Limits on short-range order in an alloy on the stacked triangular lattice

The infinite stacked triangular lattice consists of the integer points (x, y, z), with metric R² = x² + xy + y² + 2z². A fraction θ of the sites hold solute atoms (n = 1), and the rest host atoms (n = 0). Each symmetry class of pairs has a mean P = ⟨nᵢnⱼ⟩ and a Warren–Cowley parameter α = (P − θ²)/(θ − θ²).

class | R² | example | pairs per site
1 | 1 | (0,0,0) to (1,0,0) | 3
2 | 2 | (0,0,0) to (0,0,1) | 1
3 | 3 | (0,0,0) to (1,0,1), Δz = ±1 | 6

Bound α₃ from both sides, over all arrangements with (θ, α₁, α₂) = (1/4, 0.8, 0.4), (1/4, 0.7, 0.6), (1/4, 0.2, 0.7), (2/5, −0.35, 0.75) or (1/6, −0.05, 0.75).

An inequality that holds in every state of a small cluster can be averaged over all the cluster's symmetry images. That makes it a linear constraint on the moments (θ, P₁, P₂, P₃) in any configuration, periodic or not. Below, a, b, c, … are the values on a cluster's sites, in order, and brackets give the classes of their pairs. Coexisting domains of periodic structures attain any weighted mean of their moments.

For (1/4, 0.8, 0.4), P = (1 + 3α)/16.
Trivially P₁ ≥ 0, so α₁ ≥ −1/3. Let I be the pure host, with moments (0, 0, 0, 0). Let II be solute atoms only where x − y + z ≡ 0 mod 3 (3-site cell, space group R-3m), with moments (1/3, 0, 0, 1/6). The mixture (1/4) I + (3/4) II attains it.
On the pair a (0,0,0), b (1,0,0) [in class 1], L₁ = ⟨b(1−a)⟩ = θ − P₁ ≥ 0.
P₁ = θ − L₁ ≤ 1/4, so α₁ ≤ 1. Let III be the pure solute, with moments (1, 1, 1, 1). The mixture (3/4) I + (1/4) III attains it.

Now fix α₁ = 0.8, so that P₁ = 17/80.
Trivially P₂ ≥ 0, so α₂ ≥ −1/3. Let IV be solute atoms only where 2x − 2y + 3z ≡ 0, 2 mod 6 (6-site cell, space group P6/mmm), with moments (1/3, 1/6, 0, 0). Let V be solute atoms only where z ≡ 0 mod 2 (2-site cell, space group P6/mmm), with moments (1/2, 1/2, 0, 0). The mixture (17/40) I + (9/40) IV + (7/20) V attains it.
On (0,0,0), (0,0,1) [in class 2], L₂ = ⟨b(1−a)⟩ = θ − P₂ ≥ 0.
P₂ = θ − L₂ ≤ 1/4, so α₂ ≤ 1. Let VI be host atoms only where x − y ≡ 0 mod 3 (3-site cell, space group P6/mmm), with moments (2/3, 1/3, 2/3, 1/3). The mixture (57/80) I + (9/80) VI + (7/40) III attains it.

Now fix α₂ = 0.4, so that P₁ = 17/80 and P₂ = 11/80.
On the right triangle a (0,0,0), b (1,0,0), c (0,0,1) [ab in class 1; ac in 2; bc in 3], the integer N = b+c−a has ⟨N⟩ = θ and ⟨N²⟩ = 3θ − 2P₁ − 2P₂ + 2P₃, so N(N−1) ≥ 0 gives L₃ = θ − P₁ − P₂ + P₃ ≥ 0.
P₃ = P₁ + P₂ + L₃ − θ ≥ 1/10, so α₃ ≥ 1/5. Let VII be solute atoms only where x − y ≡ 0 mod 3 (3-site cell, space group P6/mmm), with moments (1/3, 0, 1/3, 0). The mixture (9/16) I + (9/80) VII + (9/40) V + (1/10) III attains it.
On the sites of L₃, (a−b+c)(a−b+c−1) ≥ 0 gives L₄ = θ − P₁ + P₂ − P₃ ≥ 0.
P₃ = θ − P₁ + P₂ − L₄ ≤ 7/40, so α₃ ≤ 3/5. Let VIII be solute atoms only where y + z ≡ 0 mod 2 (2-site cell, space group Immm), with moments (1/2, 1/6, 0, 1/3). The mixture (51/80) I + (9/80) VIII + (9/80) V + (11/80) III attains it. These bounds on α₃ span 30% of a lone pair's range, −1/3 to 1. They rule out α₃ = 0.

For (1/4, 0.7, 0.6), P = (1 + 3α)/16, so P₁ = 31/160 and P₂ = 7/40.
P₃ = P₁ + P₂ + L₃ − θ ≥ 19/160, so α₃ ≥ 3/10. The mixture (9/16) I + (27/160) VII + (3/20) V + (19/160) III attains it.
On (0,0,0), (0,1,0), (1,0,1) [ab in 1; ac, bc in 3], (a+b−c)(a+b−c−1) ≥ 0 gives L₅ = θ + P₁ − 2P₃ ≥ 0.
P₃ = (θ + P₁ − L₅)/2 ≤ 71/320, so α₃ ≤ 17/20. The mixture (21/32) I + (9/160) II + (9/80) VIII + (7/40) III attains it. These bounds on α₃ span 41% of a lone pair's range, −1/3 to 1. They rule out α₃ = 0.

For (1/4, 0.2, 0.7), P = (1 + 3α)/16, so P₁ = 1/10 and P₂ = 31/160.
P₃ = P₁ + P₂ + L₃ − θ ≥ 7/160, so α₃ ≥ −1/10. The mixture (63/160) I + (9/20) VII + (9/80) V + (7/160) III attains it.
On a (0,0,0), b (1,0,0), c (0,1,0), d (0,0,1), e (1,0,1) [ab, ac, bc, de in 1; ad, be in 2; ae, bd, cd, ce in 3], N = a+b+c−d−e has ⟨N⟩ = θ and ⟨N²⟩ = 5θ + 8P₁ − 4P₂ − 8P₃, so N(N−1) ≥ 0 gives L₆ = θ + 2P₁ − P₂ − 2P₃ ≥ 0.
P₃ = (θ + 2P₁ − P₂ − L₆)/2 ≤ 41/320, so α₃ ≤ 7/20. The mixture (9/20) I + (27/160) II + (9/32) VII + (1/10) III attains it. These bounds on α₃ span 34% of a lone pair's range, −1/3 to 1.

For (2/5, −0.35, 0.75), P = (4 + 6α)/25, so P₁ = 19/250 and P₂ = 17/50.
On the sites of L₅, (a+b+c−1)(a+b+c−2) ≥ 0 gives L₇ = 1 − 3θ + P₁ + 2P₃ ≥ 0.
P₃ = (3θ + L₇ − 1 − P₁)/2 ≥ 31/500, so α₃ ≥ −49/120. Let IX be solute atoms only where 2x − 2y + 3z ≡ 0, 1, 4 mod 6 (6-site cell, space group P-6m2), with moments (1/2, 1/6, 1/3, 1/6). The mixture (81/125) VII + (69/250) IX + (7/250) V + (6/125) VI attains it.
P₃ = (θ + 2P₁ − P₂ − L₆)/2 ≤ 53/500, so α₃ ≤ −9/40. The mixture (9/50) II + (81/125) VII + (18/125) VI + (7/250) III attains it. These bounds on α₃ span 11% of a lone pair's range, −2/3 to 1. They rule out α₃ = 0.

For (1/6, −0.05, 0.75), P = (1 + 5α)/36, so P₁ = 1/48 and P₂ = 19/144.
Trivially P₃ ≥ 0, so α₃ ≥ −1/5. The mixture (73/144) I + (19/48) VII + (1/12) IV + (1/72) V attains it.
P₃ = (θ + 2P₁ − P₂ − L₆)/2 ≤ 11/288, so α₃ ≤ 3/40. The mixture (13/24) I + (5/48) II + (1/3) VII + (1/48) III attains it. These bounds on α₃ span 23% of a lone pair's range, −1/5 to 1.

The searches whose results were kept took 0.01 s, with candidate clusters and inequalities already listed.